# Anderson's bound from overlapping clusters, with boundary terms: H₅⁻ on a cubic lattice with spacing 1.05 Å

H₅⁻, on the sites (0,0,0), (0,1,0), (0,1,1), (1,0,0), (1,1,1) of a cubic lattice with spacing 1.05 Å. We keep all 6 electrons, in 5 atom-centred combinations of RHF/6-31G orbitals. They are 1 = s(H1), 2 = s(H2), 3 = s(H3), 4 = s(H4), 5 = s(H5). Only the Coulomb integrals (pp|qq) are kept, and the mean field of the others is included in h. Off-diagonal elements of h that are smaller than 40 millihartree are dropped.

H = Σ h_pq E_pq + ½ Σ (pq|rs) (E_pq E_rs − δ_qr E_ps), where E_pq = a†_p↑ a_q↑ + a†_p↓ a_q↓. It is defined by these rounded integrals, in units of 10 millihartree, with h_pq = h_qp and (pq|rs) = (qp|rs) = (rs|pq). Any others are zero.
h11 = −189, h22 = −194, h33 = −189, h44 = −180, h55 = −180, h12 = −21, h13 = −7, h14 = −22, h23 = −21, h24 = −4, h25 = −4, h35 = −22, h45 = −14
(11|11) = 77, (11|22) = 40, (11|33) = 32, (11|44) = 39, (11|55) = 26, (22|22) = 75, (22|33) = 40, (22|44) = 31, (22|55) = 31, (33|33) = 77, (33|44) = 26, (33|55) = 39, (44|44) = 68, (44|55) = 33, (55|55) = 68

Proved bounds are rounded outwards, and the gaps between them come from the printed numbers. Means, estimates and other approximate numbers below are rounded one at a time, so a list of them can miss its exact total in the last digit, and one that shows as zero may just be small. The bounds and gains that are used to compare choices come from unrounded coefficients, so a proof with rounded ones can differ from them. Choices that are combined are tuned again together, so their gains do not simply add.

The aim is to bound the lowest energy E of 6 electrons from below. If H is a sum of terms H_c on small clusters, and each has the lowest level e_c, then every H_c − e_c is a sum of squares, and E ≥ Σ e_c. Let z1 = E_11 − 1 be the excess of electrons in orbital 1, S1 its spin, T12 = E_12 + E_21 a hop and P12 = (E_12² + E_21²)/2 a pair hop, and so on.

## A trial state

For an upper bound use a Gutzwiller state ψ. Start from the determinant with these molecular orbitals, given as unnormalized combinations of orbitals 1 to 5:
two electrons in each of (30, 50, 30, −3, −3), (30, −6, −15, 50, 9) and (−15, −6, 30, 9, 50)
Expand it in occupations of the original orbitals, and multiply each term by g_p for every doubly occupied p, with g = (0.75, 0.7, 0.75, 0.75, 0.75).
Summing exactly over its determinants gives ⟨z⟩ ≈ (0.07, 0.15, 0.07, 0.35, 0.35) and E ≤ −675.30.

## Making H short-ranged

Choose a few clusters so that every hop and exchange integral lies in one, preferring those whose couplings are strong and share an orbital: A = {1, 2, 3}, B = {1, 2, 4}, C = {1, 4, 5} and D = {2, 3, 5}. We allow at most four clusters of three orbitals, and stop sooner if an extra one would add little in that respect.
In terms of the z, H has the constant −595, the linear terms −13.5 z1 − 14.5 z2 − 13.5 z3 − 17 z4 − 17 z5, and the repulsion ½ Σ J_pq z_p z_q, with J_pq = (pp|qq). The repulsion reaches beyond the clusters, so split it into a part that fits inside them and a long-ranged part W(z) that is a sum of squares when the charges add up to zero. The more is kept inside, the less is lost with W. Tuned numerically for clusters that share each term equally, and rounded, the part inside is
27.1 z1² + 27.5 z2² + 17.2 z3² + 29.2 z4² + 1.2 z5² + 18.7 z1 z2 − 0.6 z1 z3 + 23 z1 z4 − 18 z1 z5 + 8.7 z2 z3 + 16.3 z2 z4 − 11.6 z2 z5 − 14.9 z3 z5 − 4.4 z4 z5
Exact elimination shows that the rest, W, is nonnegative for charges that add up to zero. So W(z − m) ≥ 0 for m = (0.1, 0.1, 0.1, 0.3, 0.4), which is near ⟨z⟩ and has the same sum as z. Dropping that square leaves W(z) − W(z − m), which has at most a constant and terms that are linear in z. Since Σ z = 1, we can also take a tuned chemical potential μ = 46.8 from every linear term and put it in the constant, which matters because the number of electrons in a cluster is not fixed. Then
H ≥ −566.968 − 30.23 z1 − 32.59 z2 − 20.29 z3 − 40.29 z4 − 12.29 z5 + 27.1 z1² + 27.5 z2² + 17.2 z3² + 29.2 z4² + 1.2 z5² + 18.7 z1 z2 − 0.6 z1 z3 + 23 z1 z4 − 18 z1 z5 + 8.7 z2 z3 + 16.3 z2 z4 − 11.6 z2 z5 − 14.9 z3 z5 − 4.4 z4 z5 − 21 T12 − 7 T13 − 22 T14 − 21 T23 − 4 T24 − 4 T25 − 22 T35 − 14 T45

## Equal shares

Divide each term about equally among the clusters that contain it:
HA = −10.1 z1 − 10.9 z2 − 10.1 z3 + 9 z1² + 9.2 z2² + 8.6 z3² + 9.3 z1 z2 − 10.5 T12 − 0.6 z1 z3 − 7 T13 + 4.3 z2 z3 − 10.5 T23
HB = −10.1 z1 − 10.9 z2 − 20.1 z4 + 9 z1² + 9.2 z2² + 14.6 z4² + 9.4 z1 z2 − 10.5 T12 + 11.5 z1 z4 − 11 T14 + 16.3 z2 z4 − 4 T24
HC = −10.03 z1 − 20.19 z4 − 6.1 z5 + 9.1 z1² + 14.6 z4² + 0.6 z5² + 11.5 z1 z4 − 11 T14 − 18 z1 z5 − 4.4 z4 z5 − 14 T45
HD = −10.79 z2 − 10.19 z3 − 6.19 z5 + 9.1 z2² + 8.6 z3² + 0.6 z5² + 4.4 z2 z3 − 10.5 T23 − 11.6 z2 z5 − 4 T25 − 14.9 z3 z5 − 22 T35

| cluster | lowest level, rounded down, with its three best numbers of electrons |
| --- | --- |
| A | −15.26 with 2 (singlet); −23.55 with 3 (doublet); −22.67 with 4 (singlet) |
| B | −9.12 with 2 (singlet); −26.63 with 3 (doublet); −26.6 with 4 (singlet) |
| C | −27.54 with 3 (doublet); −35.42 with 4 (singlet); −35.38 with 5 (doublet) |
| D | −38.16 with 3 (doublet); −40.84 with 4 (singlet); −36.51 with 5 (doublet) |

So E ≥ −566.968 − 23.55 − 26.63 − 35.42 − 40.84 = −693.408.

## Where the clusters disagree

The bound can be low because we dropped a square, or because the separate ground states of the clusters fail to fit together into one state of all the electrons. To fit, they must at least agree about the orbitals that they share. We compare seven types of operator on those orbitals: charges, squared charges, products of charges, hops, spin couplings, pair hops and hops times charges, by which we mean (z_p + z_q) T_pq. Here are the means in those ground states, for up to three operators of each type, on which they differ most.

| operator | in each cluster | in ψ |
| --- | --- | --- |
| z1 | 0.05 in A, −0.19 in B, 0.44 in C | 0.07 |
| z2 | −0.14 in A, −0.10 in B, 0.72 in D | 0.15 |
| z4 | 0.29 in B, 0.02 in C | 0.35 |
| z1² | 0.32 in A, 0.46 in B, 0.51 in C | 0.40 |
| z2² | 0.44 in A, 0.35 in B, 0.73 in D | 0.40 |
| z3² | 0.23 in A, 0.44 in D | 0.40 |
| z1 z2 | −0.27 in A, −0.22 in B | −0.14 |
| T12 | 1.52 in A, 1.44 in B | 1.25 |
| S1·S2 | −0.29 in A, −0.23 in B | −0.21 |
| P12 | 0.26 in A, 0.22 in B | 0.15 |
| (z1 + z2) T12 | −0.07 in A, −0.28 in B | 0.17 |
| T14 | 1.24 in B, 1.44 in C | 1.35 |
| S1·S4 | −0.18 in B, −0.22 in C | −0.22 |
| (z1 + z4) T14 | 0.14 in B, 0.43 in C | 0.33 |
| z2 z3 | −0.17 in A, −0.20 in D | −0.14 |
| T23 | 1.17 in A, 1.09 in D | 1.25 |
| S2·S3 | −0.21 in A, −0.11 in D | −0.21 |
| P23 | 0.15 in A, 0.08 in D | 0.15 |
| (z2 + z3) T23 | 0.00 in A, 0.44 in D | 0.17 |

Adding x times an operator to one cluster and taking it from another leaves the sum unchanged. To first order it raises the bound by x times the difference of the means, so it should be added where its mean is larger. But that holds only until another level of a cluster becomes its lowest, which can be almost at once, as tuning μ tends to leave two levels nearly tied. So the means are only a guide. Even operators that aren't in H can be moved.

Here is the bound when some types of operator may be moved in the best way, with μ and the split of the repulsion tuned again each time (computed, not proved). With exactly equal shares it is about −693.33, and all the types together would give about −680.53. To find which of them matter, add them one at a time, best first. Stop at four, or once all the rest would gain less than 1 millihartree or 8% of the remaining gap to the upper bound. Besides rounding, two things can make a proof fall short of these bounds: its tuning favours small coefficients, and leaves W a safety margin.

Alone: charges, −685.15; squared charges, −690.17; products of charges, −693.30; hops, −692.93; spin couplings, −692.84; pair hops, −693.14; hops times charges, −691.11. Take the charges.

Adding next: squared charges, −681.80; products of charges, −684.77; hops, −684.67; spin couplings, −684.85; pair hops, −685.11; hops times charges, −685.14. Take the squared charges.

Adding next: products of charges, −681.62; hops, −681.12; spin couplings, −681.38; pair hops, −681.41; hops times charges, −681.55. Take the hops.

Adding next: products of charges, −681.10; spin couplings, −680.91; pair hops, −681.04; hops times charges, −681.03. Take the spin couplings.

## A second bound

Tuned again for that choice, and rounded, the part inside is
16.7 z1² + 17.6 z2² + 26.2 z3² + 20.2 z4² + 13 z5² − 1.6 z1 z2 − 2.1 z1 z3 + 3.5 z1 z4 − 16.8 z1 z5 + 7.9 z2 z3 − 2.6 z2 z4 − 9.8 z2 z5 + 5.7 z3 z5 − 1.7 z4 z5
Exact elimination shows that the new W is also nonnegative for charges that add up to zero. With the same m, and μ = 45.4,
H ≥ −567.513 − 19.2 z1 − 22.15 z2 − 28.7 z3 − 30.73 z4 − 23.5 z5 + 16.7 z1² + 17.6 z2² + 26.2 z3² + 20.2 z4² + 13 z5² − 1.6 z1 z2 − 2.1 z1 z3 + 3.5 z1 z4 − 16.8 z1 z5 + 7.9 z2 z3 − 2.6 z2 z4 − 9.8 z2 z5 + 5.7 z3 z5 − 1.7 z4 z5 − 21 T12 − 7 T13 − 22 T14 − 21 T23 − 4 T24 − 4 T25 − 22 T35 − 14 T45

Letting the charges, squared charges, hops and spin couplings move, and rounding, gives
HA = −8.4 z1 − 20.9 z2 − 6.4 z3 + 1.5 z1² + 12.2 z2² + 0.8 z3² − 0.8 z1 z2 − 12.9 T12 + 0.6 S1·S2 − 2.1 z1 z3 − 7 T13 + 4 z2 z3 − 8.8 T23 + 3.6 S2·S3
HB = −12.8 z1 − 2.1 z2 − 6.8 z4 + 8.2 z1² + 1.1 z2² + 1.1 z4² − 0.8 z1 z2 − 8.1 T12 − 0.6 S1·S2 + 1.8 z1 z4 − 8.3 T14 + 5 S1·S4 − 2.6 z2 z4 − 4 T24
HC = 2 z1 − 23.93 z4 − 6.5 z5 + 7 z1² + 19.1 z4² + 6.9 z5² + 1.7 z1 z4 − 13.7 T14 − 5 S1·S4 − 16.8 z1 z5 − 1.7 z4 z5 − 14 T45
HD = 0.85 z2 − 22.3 z3 − 17 z5 + 4.3 z2² + 25.4 z3² + 6.1 z5² + 3.9 z2 z3 − 12.2 T23 − 3.6 S2·S3 − 9.8 z2 z5 − 4 T25 + 5.7 z3 z5 − 22 T35

| cluster | lowest level, rounded down, with its three best numbers of electrons |
| --- | --- |
| A | −26.4 with 3 (doublet); −26.41 with 4 (singlet); −26.41 with 5 (doublet) |
| B | −20.39 with 2 (singlet); −20.32 with 3 (doublet); −20.3 with 4 (singlet) |
| C | −28.99 with 2 (singlet); −28.22 with 3 (doublet); −29.01 with 4 (singlet) |
| D | −37.76 with 2 (singlet); −37.82 with 3 (doublet); −37.8 with 4 (singlet) |

So E ≥ −567.513 − 26.41 − 20.39 − 29.01 − 37.82 = −681.143.

The lower bound is at most 5.85 below the upper bound. Evaluating each nonnegative part in ψ shows where that slack lies.

| part | slack |
| --- | --- |
| the dropped square W(z − m) | 0.07 |
| cluster A, above its lowest level | 0.47 |
| cluster B, above its lowest level | 0.51 |
| cluster C, above its lowest level | 3.25 |
| cluster D, above its lowest level | 1.53 |
| rounding of the total and of the rows above | 0.02 |

## Result

So, rounding outwards, −681.15 ≤ E ≤ −675.30 is proved for this Hamiltonian. The window is 5.85 wide (about 59 millihartree). Diagonalizing in floating point gives E ≈ −676.13, which isn't part of the proof.

# The same method for H₅⁻ on a cubic lattice with spacing 1.55 Å

H₅⁻, on the sites (0,0,0), (0,1,0), (0,1,1), (1,0,0), (1,1,1) of a cubic lattice with spacing 1.55 Å. We keep all 6 electrons, in 5 atom-centred combinations of RHF/6-31G orbitals. They are 1 = s(H1), 2 = s(H2), 3 = s(H3), 4 = s(H4), 5 = s(H5). Only the Coulomb integrals (pp|qq) are kept, and the mean field of the others is included in h. Off-diagonal elements of h that are smaller than 40 millihartree are dropped.

H = Σ h_pq E_pq + ½ Σ (pq|rs) (E_pq E_rs − δ_qr E_ps), where E_pq = a†_p↑ a_q↑ + a†_p↓ a_q↓. It is defined by these rounded integrals, in units of 10 millihartree, with h_pq = h_qp and (pq|rs) = (qp|rs) = (rs|pq). Any others are zero.
h11 = −156, h22 = −160, h33 = −156, h44 = −148, h55 = −148, h12 = −11, h14 = −11, h23 = −11, h35 = −11, h45 = −6
(11|11) = 69, (11|22) = 32, (11|33) = 23, (11|44) = 31, (11|55) = 19, (22|22) = 67, (22|33) = 32, (22|44) = 23, (22|55) = 23, (33|33) = 69, (33|44) = 19, (33|55) = 31, (44|44) = 63, (44|55) = 24, (55|55) = 63

The aim is to bound the lowest energy E of 6 electrons from below.

## A trial state

For an upper bound use a Gutzwiller state ψ. Start from the determinant with these molecular orbitals, given as unnormalized combinations of orbitals 1 to 5:
two electrons in each of (11, 20, 11, −2, −2), (12, −2, −5, 20, 3) and (−5, −2, 12, 3, 20)
Expand it in occupations of the original orbitals, and multiply each term by g_p for every doubly occupied p, with g = (0.6, 0.55, 0.6, 0.5, 0.5).
Summing exactly over its determinants gives ⟨z⟩ ≈ (0.11, 0.21, 0.11, 0.28, 0.28) and E ≤ −540.95.

## Making H short-ranged

Choose a few clusters so that every hop and exchange integral lies in one, preferring those whose couplings are strong and share an orbital: A = {1, 2, 3}, B = {1, 2, 4}, C = {1, 4, 5} and D = {2, 3, 5}. We allow at most four clusters of three orbitals, and stop sooner if an extra one would add little in that respect.
In terms of the z, H has the constant −511, the linear terms −16.5 z1 − 16.5 z2 − 16.5 z3 − 19.5 z4 − 19.5 z5, and the repulsion ½ Σ J_pq z_p z_q, with J_pq = (pp|qq). The repulsion reaches beyond the clusters, so split it into a part that fits inside them and a long-ranged part W(z) that is a sum of squares when the charges add up to zero. Tuned numerically for clusters that share each term equally, and rounded, the part inside is
24.4 z1² + 22.5 z2² + 19.5 z3² + 27.4 z4² + 10.6 z5² + 11 z1 z2 − 2 z1 z3 + 16.9 z1 z4 − 11.8 z1 z5 + 6.1 z2 z3 + 8 z2 z4 − 8.8 z2 z5 − 4.7 z3 z5 − 0.9 z4 z5
Exact elimination shows that the rest, W, is nonnegative for charges that add up to zero. So W(z − m) ≥ 0 for m = (0.1, 0.2, 0.1, 0.3, 0.3), which is near ⟨z⟩ and has the same sum as z. Dropping that square leaves W(z) − W(z − m), which has at most a constant and terms that are linear in z. Since Σ z = 1, we can also take a tuned chemical potential μ = 20.8 from every linear term and put it in the constant, which matters because the number of electrons in a cluster is not fixed. Then
H ≥ −502.366 − 15.11 z1 − 14.17 z2 − 10.21 z3 − 24.06 z4 − 7.28 z5 + 24.4 z1² + 22.5 z2² + 19.5 z3² + 27.4 z4² + 10.6 z5² + 11 z1 z2 − 2 z1 z3 + 16.9 z1 z4 − 11.8 z1 z5 + 6.1 z2 z3 + 8 z2 z4 − 8.8 z2 z5 − 4.7 z3 z5 − 0.9 z4 z5 − 11 T12 − 11 T14 − 11 T23 − 11 T35 − 6 T45

## Equal shares

Divide each term about equally among the clusters that contain it:
HA = −5 z1 − 4.7 z2 − 5.1 z3 + 8.1 z1² + 7.5 z2² + 9.8 z3² + 5.5 z1 z2 − 5.5 T12 − 2 z1 z3 + 3 z2 z3 − 5.5 T23
HB = −5 z1 − 4.7 z2 − 12 z4 + 8.1 z1² + 7.5 z2² + 13.7 z4² + 5.5 z1 z2 − 5.5 T12 + 8.4 z1 z4 − 5.5 T14 + 8 z2 z4
HC = −5.11 z1 − 12.06 z4 − 3.6 z5 + 8.2 z1² + 13.7 z4² + 5.3 z5² + 8.5 z1 z4 − 5.5 T14 − 11.8 z1 z5 − 0.9 z4 z5 − 6 T45
HD = −4.77 z2 − 5.11 z3 − 3.68 z5 + 7.5 z2² + 9.7 z3² + 5.3 z5² + 3.1 z2 z3 − 5.5 T23 − 8.8 z2 z5 − 4.7 z3 z5 − 11 T35

| cluster | lowest level, rounded down, with its three best numbers of electrons |
| --- | --- |
| A | −9.43 with 3 (doublet); −9.4 with 4 (singlet); 0.17 with 5 (doublet) |
| B | 2.08 with 2 (singlet); −10.27 with 3 (doublet); −10.24 with 4 (singlet) |
| C | −9.25 with 3 (doublet); −10.81 with 4 (singlet); −10.8 with 5 (doublet) |
| D | −15.94 with 3 (doublet); −17.06 with 4 (singlet); −12.07 with 5 (doublet) |

So E ≥ −502.366 − 9.43 − 10.27 − 10.81 − 17.06 = −549.936.

## Where the clusters disagree

The bound can be low because we dropped a square, or because the separate ground states of the clusters fail to fit together into one state of all the electrons. Here are the means in those ground states, for up to three operators of each type, on which they differ most.

| operator | in each cluster | in ψ |
| --- | --- | --- |
| z1 | 0.01 in A, −0.08 in B, 0.38 in C | 0.11 |
| z2 | −0.01 in A, −0.08 in B, 0.62 in D | 0.21 |
| z5 | 0.50 in C, 0.39 in D | 0.28 |
| z1² | 0.23 in A, 0.36 in B, 0.43 in C | 0.33 |
| z2² | 0.32 in A, 0.24 in B, 0.63 in D | 0.36 |
| z3² | 0.14 in A, 0.41 in D | 0.33 |
| z1 z2 | −0.21 in A, −0.18 in B | −0.09 |
| T12 | 1.43 in A, 1.33 in B | 1.12 |
| S1·S2 | −0.37 in A, −0.30 in B | −0.21 |
| P12 | 0.21 in A, 0.18 in B | 0.09 |
| (z1 + z2) T12 | 0.00 in A, −0.16 in B | 0.26 |
| T14 | 1.24 in B, 1.37 in C | 1.30 |
| S1·S4 | −0.28 in B, −0.25 in C | −0.30 |
| (z1 + z4) T14 | 0.11 in B, 0.48 in C | 0.35 |
| z2 z3 | −0.12 in A, −0.18 in D | −0.09 |
| T23 | 1.05 in A, 1.20 in D | 1.12 |
| S2·S3 | −0.28 in A, −0.16 in D | −0.21 |
| P23 | 0.12 in A, 0.09 in D | 0.09 |
| (z2 + z3) T23 | 0.00 in A, 0.48 in D | 0.26 |

Here is the bound when some types of operator may be moved in the best way, with μ and the split of the repulsion tuned again each time (computed, not proved). With exactly equal shares it is about −549.75, and all the types together would give about −544.93.

Alone: charges, −547.32; squared charges, −548.51; products of charges, −549.67; hops, −549.69; spin couplings, −549.50; pair hops, −549.71; hops times charges, −548.50. Take the charges.

Adding next: squared charges, −545.67; products of charges, −547.27; hops, −547.30; spin couplings, −547.21; pair hops, −547.31; hops times charges, −547.31. Take the squared charges.

Adding next: products of charges, −545.57; hops, −545.22; spin couplings, −545.55; pair hops, −545.28; hops times charges, −545.65. Take the hops.

## A second bound

Tuned again for that choice, and rounded, the part inside is
18.7 z1² + 8.7 z2² + 24 z3² + 23 z4² + 18 z5² − 8.5 z1 z2 − 3.2 z1 z3 + 6.8 z1 z4 − 10.2 z1 z5 − 3.3 z2 z3 − 10.3 z2 z4 − 15.3 z2 z5 + 7 z3 z5 + 2 z4 z5
Exact elimination shows that the new W is also nonnegative for charges that add up to zero. With the same m, and μ = 21.9,
H ≥ −503.281 − 8.5 z1 + 0.58 z2 − 13.72 z3 − 18.72 z4 − 13.72 z5 + 18.7 z1² + 8.7 z2² + 24 z3² + 23 z4² + 18 z5² − 8.5 z1 z2 − 3.2 z1 z3 + 6.8 z1 z4 − 10.2 z1 z5 − 3.3 z2 z3 − 10.3 z2 z4 − 15.3 z2 z5 + 7 z3 z5 + 2 z4 z5 − 11 T12 − 11 T14 − 11 T23 − 11 T35 − 6 T45

Letting the charges, squared charges and hops move, and rounding, gives
HA = 0.2 z1 − 2.8 z2 + 0.3 z3 + 1.3 z1² + 3.7 z2² + 1.1 z3² − 4.3 z1 z2 − 3.8 T12 − 3.2 z1 z3 − 1.6 z2 z3 − 2.7 T23
HB = −8 z1 + z2 − 2.8 z4 + 13.4 z1² + 1.9 z2² + 5.4 z4² − 4.2 z1 z2 − 7.2 T12 + 3.4 z1 z4 − 5.8 T14 − 10.3 z2 z4
HC = −0.7 z1 − 15.92 z4 − 4 z5 + 4 z1² + 17.6 z4² + 5.3 z5² + 3.4 z1 z4 − 5.2 T14 − 10.2 z1 z5 + 2 z4 z5 − 6 T45
HD = 2.38 z2 − 14.02 z3 − 9.72 z5 + 3.1 z2² + 22.9 z3² + 12.7 z5² − 1.7 z2 z3 − 8.3 T23 − 15.3 z2 z5 + 7 z3 z5 − 11 T35

| cluster | lowest level, rounded down, with its three best numbers of electrons |
| --- | --- |
| A | −5.79 with 2 (singlet); −5.8 with 3 (doublet); −5.8 with 4 (singlet) |
| B | −10.96 with 2 (singlet); −10.93 with 3 (doublet); −10.92 with 4 (singlet) |
| C | −9.44 with 3 (doublet); −9.46 with 4 (singlet); −9.49 with 5 (doublet) |
| D | −15.76 with 2 (singlet); −15.79 with 3 (doublet); −15.84 with 4 (singlet) |

So E ≥ −503.281 − 5.8 − 10.96 − 9.49 − 15.84 = −545.371.

The lower bound is at most 4.43 below the upper bound.

| part | slack |
| --- | --- |
| the dropped square W(z − m) | 0.03 |
| cluster A, above its lowest level | 0.68 |
| cluster B, above its lowest level | 0.92 |
| cluster C, above its lowest level | 1.66 |
| cluster D, above its lowest level | 1.12 |
| rounding of the total and of the rows above | 0.02 |

## Result

So, rounding outwards, −545.38 ≤ E ≤ −540.95 is proved for this Hamiltonian. The window is 4.43 wide (about 44 millihartree). Diagonalizing in floating point gives E ≈ −541.69, which isn't part of the proof.

# The same method for H₅⁻ on a cubic lattice with spacing 2.40 Å

H₅⁻, on the sites (0,0,0), (0,1,0), (0,1,1), (1,0,0), (1,1,1) of a cubic lattice with spacing 2.40 Å. We keep all 6 electrons, in 5 atom-centred combinations of RHF/6-31G orbitals. They are 1 = s(H1), 2 = s(H2), 3 = s(H3), 4 = s(H4), 5 = s(H5). Only the Coulomb integrals (pp|qq) are kept, and the mean field of the others is included in h. Off-diagonal elements of h that are smaller than 40 millihartree are dropped.

H = Σ h_pq E_pq + ½ Σ (pq|rs) (E_pq E_rs − δ_qr E_ps), where E_pq = a†_p↑ a_q↑ + a†_p↓ a_q↓. It is defined by these rounded integrals, in units of 10 millihartree, with h_pq = h_qp and (pq|rs) = (qp|rs) = (rs|pq). Any others are zero.
h11 = −124, h22 = −126, h33 = −124, h44 = −117, h55 = −117, h12 = −4, h14 = −4, h23 = −4, h35 = −4
(11|11) = 62, (11|22) = 22, (11|33) = 16, (11|44) = 23, (11|55) = 13, (22|22) = 61, (22|33) = 22, (22|44) = 16, (22|55) = 16, (33|33) = 62, (33|44) = 13, (33|55) = 23, (44|44) = 60, (44|55) = 16, (55|55) = 60

The aim is to bound the lowest energy E of 6 electrons from below.

## A trial state

For an upper bound use a Gutzwiller state ψ. Start from the determinant with these molecular orbitals, given as unnormalized combinations of orbitals 1 to 5:
two electrons in each of (4, 10, 4, −1, −1), (9, −1, −1, 20, 1) and (−1, −1, 9, 1, 20)
Expand it in occupations of the original orbitals, and multiply each term by g_p for every doubly occupied p, with g = (0.4, 0.25, 0.4, 0.15, 0.15).
Summing exactly over its determinants gives ⟨z⟩ ≈ (0.18, 0.35, 0.18, 0.14, 0.14) and E ≤ −426.81.

## Making H short-ranged

Choose a few clusters so that every hop and exchange integral lies in one, preferring those whose couplings are strong and share an orbital: A = {1, 2, 3}, B = {1, 2, 4} and C = {2, 3, 5}. We allow at most four clusters of three orbitals, and stop sooner if an extra one would add little in that respect.
In terms of the z, H has the constant −428, the linear terms −19 z1 − 19.5 z2 − 19 z3 − 19 z4 − 19 z5, and the repulsion ½ Σ J_pq z_p z_q, with J_pq = (pp|qq). The repulsion reaches beyond the clusters, so split it into a part that fits inside them and a long-ranged part W(z) that is a sum of squares when the charges add up to zero. Tuned numerically for clusters that share each term equally, and rounded, the part inside is
26 z1² + 35.4 z2² + 26 z3² + 22 z4² + 22 z5² + 22 z1 z2 + 6 z1 z3 + 10 z1 z4 + 22 z2 z3 + 13 z2 z4 + 13 z2 z5 + 10 z3 z5
Exact elimination shows that the rest, W, is nonnegative for charges that add up to zero. So W(z − m) ≥ 0 for m = (0.2, 0.4, 0.2, 0.1, 0.1), which is near ⟨z⟩ and has the same sum as z. Dropping that square leaves W(z) − W(z − m), which has at most a constant and terms that are linear in z. Since Σ z = 1, we can also take a tuned chemical potential μ = 8.3 from every linear term and put it in the constant, which matters because the number of electrons in a cluster is not fixed. Then
H ≥ −421.316 − 20.7 z1 − 31.12 z2 − 20.7 z3 − 17.7 z4 − 17.7 z5 + 26 z1² + 35.4 z2² + 26 z3² + 22 z4² + 22 z5² + 22 z1 z2 + 6 z1 z3 + 10 z1 z4 + 22 z2 z3 + 13 z2 z4 + 13 z2 z5 + 10 z3 z5 − 4 T12 − 4 T14 − 4 T23 − 4 T35

## Equal shares

Divide each term about equally among the clusters that contain it:
HA = −10.3 z1 − 10.4 z2 − 10.3 z3 + 13 z1² + 11.8 z2² + 13 z3² + 11 z1 z2 − 2 T12 + 6 z1 z3 + 11 z2 z3 − 2 T23
HB = −10.4 z1 − 10.4 z2 − 17.7 z4 + 13 z1² + 11.8 z2² + 22 z4² + 11 z1 z2 − 2 T12 + 10 z1 z4 − 4 T14 + 13 z2 z4
HC = −10.32 z2 − 10.4 z3 − 17.7 z5 + 11.8 z2² + 13 z3² + 22 z5² + 11 z2 z3 − 2 T23 + 13 z2 z5 + 10 z3 z5 − 4 T35

| cluster | lowest level, rounded down, with its three best numbers of electrons |
| --- | --- |
| A | −1.6 with 3 (doublet); −1.57 with 4 (singlet); 9.87 with 5 (doublet) |
| B | −2.88 with 3 (doublet); −2.89 with 4 (singlet); 12.17 with 5 (doublet) |
| C | −2.88 with 3 (doublet); −2.85 with 4 (singlet); 12.25 with 5 (doublet) |

So E ≥ −421.316 − 1.6 − 2.89 − 2.88 = −428.686.

## Where the clusters disagree

The bound can be low because we dropped a square, or because the separate ground states of the clusters fail to fit together into one state of all the electrons. Here are the means in those ground states, for up to three operators of each type, on which they differ most.

| operator | in each cluster | in ψ |
| --- | --- | --- |
| z1 | 0.00 in A, 0.28 in B | 0.18 |
| z2 | 0.00 in A, 0.52 in B, −0.01 in C | 0.35 |
| z3 | 0.00 in A, −0.04 in C | 0.18 |
| z1² | 0.05 in A, 0.36 in B | 0.24 |
| z2² | 0.10 in A, 0.52 in B, 0.03 in C | 0.38 |
| z3² | 0.05 in A, 0.12 in C | 0.24 |
| T12 | 0.74 in A, 1.07 in B | 0.78 |
| S1·S2 | −0.45 in A, −0.13 in B | −0.11 |
| (z1 + z2) T12 | 0.00 in A, 0.75 in B | 0.50 |
| T23 | 0.74 in A, 0.46 in C | 0.78 |
| S2·S3 | −0.45 in A, −0.18 in C | −0.11 |

Here is the bound when some types of operator may be moved in the best way, with μ and the split of the repulsion tuned again each time (computed, not proved). With exactly equal shares it is about −428.60, and all the types together would give about −427.50.

Alone: charges, −428.58; squared charges, −428.58; products of charges, −428.59; hops, −428.60; spin couplings, −428.58; pair hops, −428.60; hops times charges, −428.60. Take the spin couplings.

Adding next: charges, −428.43; squared charges, −428.42; products of charges, −428.58; hops, −428.50; pair hops, −428.58; hops times charges, −428.45. Take the squared charges.

Adding next: charges, −427.76; products of charges, −428.41; hops, −428.41; pair hops, −428.41; hops times charges, −428.38. Take the charges.

Adding next: products of charges, −427.73; hops, −427.64; pair hops, −427.61; hops times charges, −427.74. Take the pair hops.

## A second bound

Tuned again for that choice, and rounded, the part inside is
26 z1² + 18.4 z2² + 26 z3² + 22 z4² + 22 z5² + 5 z1 z2 + 6 z1 z3 + 10 z1 z4 + 5 z2 z3 − 4 z2 z4 − 4 z2 z5 + 10 z3 z5
Exact elimination shows that the new W is also nonnegative for charges that add up to zero. With the same m, and μ = 14.8,
H ≥ −421.616 − 20.4 z1 − 13.82 z2 − 20.4 z3 − 17.4 z4 − 17.4 z5 + 26 z1² + 18.4 z2² + 26 z3² + 22 z4² + 22 z5² + 5 z1 z2 + 6 z1 z3 + 10 z1 z4 + 5 z2 z3 − 4 z2 z4 − 4 z2 z5 + 10 z3 z5 − 4 T12 − 4 T14 − 4 T23 − 4 T35

Letting the spin couplings, squared charges, charges and pair hops move, and rounding, gives
HA = −2.9 z1 − 3.3 z2 − 2.9 z3 + 5.1 z1² + 5.6 z2² + 5.1 z3² + 2.5 z1 z2 − 2 T12 − 0.9 S1·S2 + 6.3 P12 + 6 z1 z3 + 2.5 z2 z3 − 2 T23 − 0.9 S2·S3 + 6.3 P23
HB = −17.5 z1 − 5.2 z2 − 17.4 z4 + 20.9 z1² + 6.4 z2² + 22 z4² + 2.5 z1 z2 − 2 T12 + 0.9 S1·S2 − 6.3 P12 + 10 z1 z4 − 4 T14 − 4 z2 z4
HC = −5.32 z2 − 17.5 z3 − 17.4 z5 + 6.4 z2² + 20.9 z3² + 22 z5² + 2.5 z2 z3 − 2 T23 + 0.9 S2·S3 − 6.3 P23 − 4 z2 z5 + 10 z3 z5 − 4 T35

| cluster | lowest level, rounded down, with its three best numbers of electrons |
| --- | --- |
| A | 5.28 with 2 (singlet); −0.86 with 3 (doublet); −0.84 with 4 (singlet) |
| B | −2.59 with 3 (doublet); −2.57 with 4 (singlet); −0.52 with 5 (doublet) |
| C | −2.59 with 3 (doublet); −2.63 with 4 (singlet); −0.64 with 5 (doublet) |

So E ≥ −421.616 − 0.86 − 2.59 − 2.63 = −427.696.

The lower bound is at most 0.89 below the upper bound.

| part | slack |
| --- | --- |
| the dropped square W(z − m) | 0.03 |
| cluster A, above its lowest level | 0.38 |
| cluster B, above its lowest level | 0.24 |
| cluster C, above its lowest level | 0.24 |

## Result

So, rounding outwards, −427.70 ≤ E ≤ −426.81 is proved for this Hamiltonian. The window is 0.89 wide (about 8.9 millihartree). Diagonalizing in floating point gives E ≈ −427.04, which isn't part of the proof.